Tangent bounds for a 3D quantum dot with 10 spin-polarized electrons at coupling 4

In the 3D continuum and in oscillator units, 10 spin-polarized electrons have H = Σ (pᵢ² + rᵢ²)/2 + Σ 4/rᵢⱼ, with 45 pairs. Bound the lowest energy E.

Final and intermediate bounds are rounded outwards (lower ones down, upper ones up), with their coefficients rounded in the safe direction. Gaps come from the printed bounds.

1. No repulsion. The shells hold 1, 3, 6, with 15 quanta in all, so E ≥ 15 + 15 = 30.

2. One tangent. 1/r is convex in r², so 1/r ≥ 3/(2d) − r²/(2d³) for any d > 0, which leaves a solvable oscillator. The sum of rᵢⱼ² is the particle number times the sum of squared distances from the centre of mass, so only the relative modes soften, to a frequency Ω. Here Ω² = 1 − 40/d³ and the constant is 270/d. Filling shells, the relative modes give at least (57/2)Ω. At and near the optimized d:
d = 3.7: Ω = √(1 − 40/3.7³) ≥ 0.4585 and E ≥ 3/2 + (57/2)·0.4585 + 270/3.7 ≥ 87.54
d = 4.6: Ω = √(1 − 40/4.6³) ≥ 0.7674 and E ≥ 3/2 + (57/2)·0.7674 + 270/4.6 ≥ 82.06

3. Onsager's smearing. Smear each electron over a ball of radius 0.46R, which can only lower the repulsion, and add an opposite ball of charge 10 and radius R at their centre of mass. The field's energy is positive, a ball's own is 0.6Q²/radius, and the big one's potential at a distance s is at least 10(3R² − s²)/(2R³). So Σ 1/rᵢⱼ ≥ C/R − Σ rᵢⱼ²/(2R³), with C = 1.5·10² − 0.3·10²·0.46² − 0.6·10² − 0.6·10/0.46 ≥ 70.60, where step 2 had 67.5.
R = 3.7: Ω = √(1 − 40/3.7³) ≥ 0.4585 and E ≥ 3/2 + (57/2)·0.4585 + 282.4/3.7 ≥ 90.89

4. A determinant. Fill the unit oscillator's orbitals, labelled by Cartesian quanta: (0,0,0) (1,0,0) (0,1,0) (0,0,1) (2,0,0) (1,1,0) (1,0,1) (0,2,0) (0,1,1) (0,0,2) for all spins parallel. The pair distribution follows from the form factors ⟨a|e^(ik·r)|b⟩, quoted without e^(−x/2), where x = k²/2. Each mode contributes the Laguerre polynomial Lₙ(y) on the diagonal, and the squared modulus (m!/n!)y^(n−m)[Lₘ^(n−m)(y)]² between m < n quanta, with y half the square of that component of k.
Averaged over directions, the square of the diagonal form factors' sum is 100 − 100x + 35x² − 5x³ + x⁴/4.
Exchange removes the sum of all squared moduli, 10 + 5x² − x³ + x⁴/4.
Halving the rest, Σ⟨e^(ik·rᵢⱼ)⟩ = (45 − 50x + 15x² − 2x³)e^(−x). By Fourier transformation, xʲe^(−x) adds to ⟨rˢ⟩ the Gaussian's value times (−s/2)(1 − s/2)…(j − 1 − s/2).
In Σ⟨1/rᵢⱼ⟩ the powers of x count as 1, 1/2, 3/4, 15/8 times √(2/π), which gives (45 − 25 + 45/4 − 15/4)·√(2/π) ≤ 21.942.
No particle can lose a quantum, so the centre of mass is in its ground state, and the relative motion has the oscillator energy 15 + 27/2 = 57/2, half of it kinetic.

5. The upper bound. Stretching only the relative coordinates by t gives ⟨H⟩ ≤ 3/2 + 57/(4t²) + 57t²/4 + 87.768/t. At t = 1.55, E ≤ 98.30.

Result: 90.89 ≤ E ≤ 98.30. Relative to the trial energy's rise above step 1, 68.3, the gaps are 15.8% (one tangent) and 10.8% (Onsager). The trial state's pairs have an rms distance of 1.55·√(10·(57/2)/45) ≈ 3.90 and a mean 1/r of 0.315, where step 2's tangent at d = 3.7 credits them with 0.255.

The smearing and the same determinant at other couplings, with gaps relative to the upper bound's rise above 30:
Coupling 0.8: 44.392 ≤ 3/2 + (57/2)·√(1 − 8/2.8³) + 56.48/2.8 ≤ E ≤ 3/2 + (57/4)(1.14² + 1/1.14²) + 17.5536/1.14 ≤ 46.383, a gap of 12.2%
Coupling 2.4: 69.27 ≤ 3/2 + (57/2)·√(1 − 24/3.3³) + 169.44/3.3 ≤ E ≤ 3/2 + (57/4)(1.37² + 1/1.37²) + 52.6608/1.37 ≤ 74.28, a gap of 11.3%
Coupling 6: 115.07 ≤ 3/2 + (57/2)·√(1 − 60/4.1³) + 423.6/4.1 ≤ E ≤ 3/2 + (57/4)(1.73² + 1/1.73²) + 131.652/1.73 ≤ 125.01, a gap of 10.5%
Coupling 10: 157.50 ≤ 3/2 + (57/2)·√(1 − 100/4.76³) + 706/4.76 ≤ E ≤ 3/2 + (57/4)(2² + 1/2²) + 219.42/2 ≤ 171.78, a gap of 10.1%
Coupling 20: 245.43 ≤ 3/2 + (57/2)·√(1 − 200/5.9³) + 1412/5.9 ≤ E ≤ 3/2 + (57/4)(2.5² + 1/2.5²) + 438.84/2.5 ≤ 268.38, a gap of 9.6%

Second case. 10 spin-polarized electrons have H = Σ (pᵢ² + rᵢ²)/2 + Σ 1/(2rᵢⱼ), with 45 pairs.

1. No repulsion. As in the last case.

2. One tangent. Here Ω² = 1 − 5/d³ and the constant is 33.75/d. Filling shells, the relative modes give at least (57/2)Ω. At and near the optimized d:
d = 2.4: Ω = √(1 − 5/2.4³) ≥ 0.7989 and E ≥ 3/2 + (57/2)·0.7989 + 33.75/2.4 ≥ 38.331
d = 2.7: Ω = √(1 − 5/2.7³) ≥ 0.8636 and E ≥ 3/2 + (57/2)·0.8636 + 33.75/2.7 ≥ 38.612
d = 3.4: Ω = √(1 − 5/3.4³) ≥ 0.9342 and E ≥ 3/2 + (57/2)·0.9342 + 33.75/3.4 ≥ 38.051

3. Onsager's smearing. Smear each electron over a ball of radius 0.46R, which can only lower the repulsion, and add an opposite ball of charge 10 and radius R at their centre of mass. The field's energy is positive, a ball's own is 0.6Q²/radius, and the big one's potential at a distance s is at least 10(3R² − s²)/(2R³). So Σ 1/rᵢⱼ ≥ C/R − Σ rᵢⱼ²/(2R³), with C = 1.5·10² − 0.3·10²·0.46² − 0.6·10² − 0.6·10/0.46 ≥ 70.60, where step 2 had 67.5.
R = 2.66: Ω = √(1 − 5/2.66³) ≥ 0.8569 and E ≥ 3/2 + (57/2)·0.8569 + 35.3/2.66 ≥ 39.192

4. A determinant. As in the last case.

5. The upper bound. Stretching only the relative coordinates by t gives ⟨H⟩ ≤ 3/2 + 57/(4t²) + 57t²/4 + 10.971/t. At t = 1.09, E ≤ 40.490.

Result: 39.192 ≤ E ≤ 40.490. Relative to the trial energy's rise above step 1, 10.49, the gaps are 17.9% (one tangent) and 12.4% (Onsager). The trial state's pairs have an rms distance of 1.09·√(10·(57/2)/45) ≈ 2.74 and a mean 1/r of 0.447, where step 2's tangent at d = 2.7 credits them with 0.365.

The smearing and the same determinant at other couplings, with gaps relative to the upper bound's rise above 30:
Coupling 0.1: 31.8969 ≤ 3/2 + (57/2)·√(1 − 1/2.5³) + 7.06/2.5 ≤ E ≤ 3/2 + (57/4)(1.02² + 1/1.02²) + 2.1942/1.02 ≤ 32.1736, a gap of 12.7%
Coupling 0.3: 35.600 ≤ 3/2 + (57/2)·√(1 − 3/2.6³) + 21.18/2.6 ≤ E ≤ 3/2 + (57/4)(1.06² + 1/1.06²) + 6.5826/1.06 ≤ 36.404, a gap of 12.6%
Coupling 0.75: 43.543 ≤ 3/2 + (57/2)·√(1 − 7.5/2.75³) + 52.95/2.75 ≤ E ≤ 3/2 + (57/4)(1.13² + 1/1.13²) + 16.4565/1.13 ≤ 45.419, a gap of 12.2%
Coupling 1.25: 51.829 ≤ 3/2 + (57/2)·√(1 − 12.5/2.9³) + 88.25/2.9 ≤ E ≤ 3/2 + (57/4)(1.21² + 1/1.21²) + 27.4275/1.21 ≤ 54.764, a gap of 11.9%
Coupling 2.5: 70.70 ≤ 3/2 + (57/2)·√(1 − 25/3.3³) + 176.5/3.3 ≤ E ≤ 3/2 + (57/4)(1.38² + 1/1.38²) + 54.855/1.38 ≤ 75.88, a gap of 11.3%